Two strictly correlated electrons in a Gaussian dot

In the continuous plane, two electrons have a density ρ ∝ exp(−r²). Pairs at distance d repel with w = 1/d. V is the least mean repulsion of any plan, a joint distribution of the two positions with density ρ.

Bounds on the repulsion are rounded outwards (lower ones down, upper ones up). Gaps come from the printed numbers.

The distance is at most r₁ + r₂, with equality on opposite sides of the centre. Its mean is therefore at most ∫rρ ≈ 1.772, and as w is falling and convex, V ≥ w(∫rρ) ≥ 0.564. Placing the second electron at −r₁ gives V ≤ ∫ρ/(4r) ≤ 0.887. Convexity also makes it best to match small radii with large ones, since swapping partners brings two distances closer together whenever one pair has both larger radii. With N(r) the mean number within r, the optimal plan has N(r₁) = t and N(r₂) = 2 − t, for t uniform in (0, 1). The two radii meet at r = 0.833.

To bound its energy, cut t into K equal slices. Since w is convex, a pair's mean repulsion in a slice is at least w at its mean distance (Jensen), and at most the chord of w there, drawn across all distances that the positions' ranges allow (w at the least, if they are unbounded). For K = 5, with the chords from unrounded radii:
t | inner radius | outer radius | mean distance | repulsion ≥ | ≤
0 to 0.2 | 0 to 0.325 | 1.52 to ∞ | 0.214 + 1.80 | 0.496 | 0.660
0.2 to 0.4 | 0.325 to 0.472 | 1.27 to 1.52 | 0.4016 + 1.382 | 0.560 | 0.568
0.4 to 0.6 | 0.472 to 0.597 | 1.10 to 1.27 | 0.5358 + 1.179 | 0.583 | 0.588
0.6 to 0.8 | 0.597 to 0.715 | 0.957 to 1.10 | 0.6562 + 1.025 | 0.594 | 0.599
0.8 to 1 | 0.715 to 0.833 | 0.833 to 0.957 | 0.773 + 0.894 | 0.599 | 0.603

Averaging over the slices, with the last upper bound standing for V in gap/V:
K | V ≥ | V ≤ | gap/V | time
1 | 0.564 | 1.202 | 112% | <0.01 s
2 | 0.565 | 0.734 | 30% | <0.01 s
5 | 0.5664 | 0.6036 | 6.6% | <0.01 s
20 | 0.5674 | 0.5718 | 0.78% | 0.01 s
100 | 0.56758 | 0.56804 | 0.081% | 0.06 s
500 | 0.567600 | 0.567658 | 0.010% | 0.3 s

The dual certificate is the Kantorovich potential u, with u′(r) = w′(r + f), where f is the partner's radius, and u(∞) = 0. Then u(r₁) + u(r₂) − w(d) is greatest on the plan, where it equals 1.090, so V = ∫ρu − 1.090. Uncertified values:
r | N(r) | f | w(r + f) | u(r) | u(f)
0.071 | 0.010 | 2.30 | 0.422 | 1.080 | 0.432
0.16 | 0.051 | 1.92 | 0.481 | 1.062 | 0.510
0.28 | 0.151 | 1.608 | 0.530 | 1.031 | 0.589
0.4 | 0.296 | 1.383 | 0.561 | 0.995 | 0.656
0.5 | 0.442 | 1.228 | 0.579 | 0.963 | 0.706
0.6 | 0.605 | 1.094 | 0.590 | 0.928 | 0.752
0.69 | 0.758 | 0.985 | 0.597 | 0.897 | 0.791
0.77 | 0.895 | 0.897 | 0.600 | 0.868 | 0.822
0.86 | 1.045 | 0.8055 | 0.600 | 0.836 | 0.855
1 | 1.264 | 0.677 | 0.596 | 0.785 | 0.901
1.3 | 1.631 | 0.452 | 0.571 | 0.683 | 0.979
1.6 | 1.845 | 0.284 | 0.531 | 0.591 | 1.030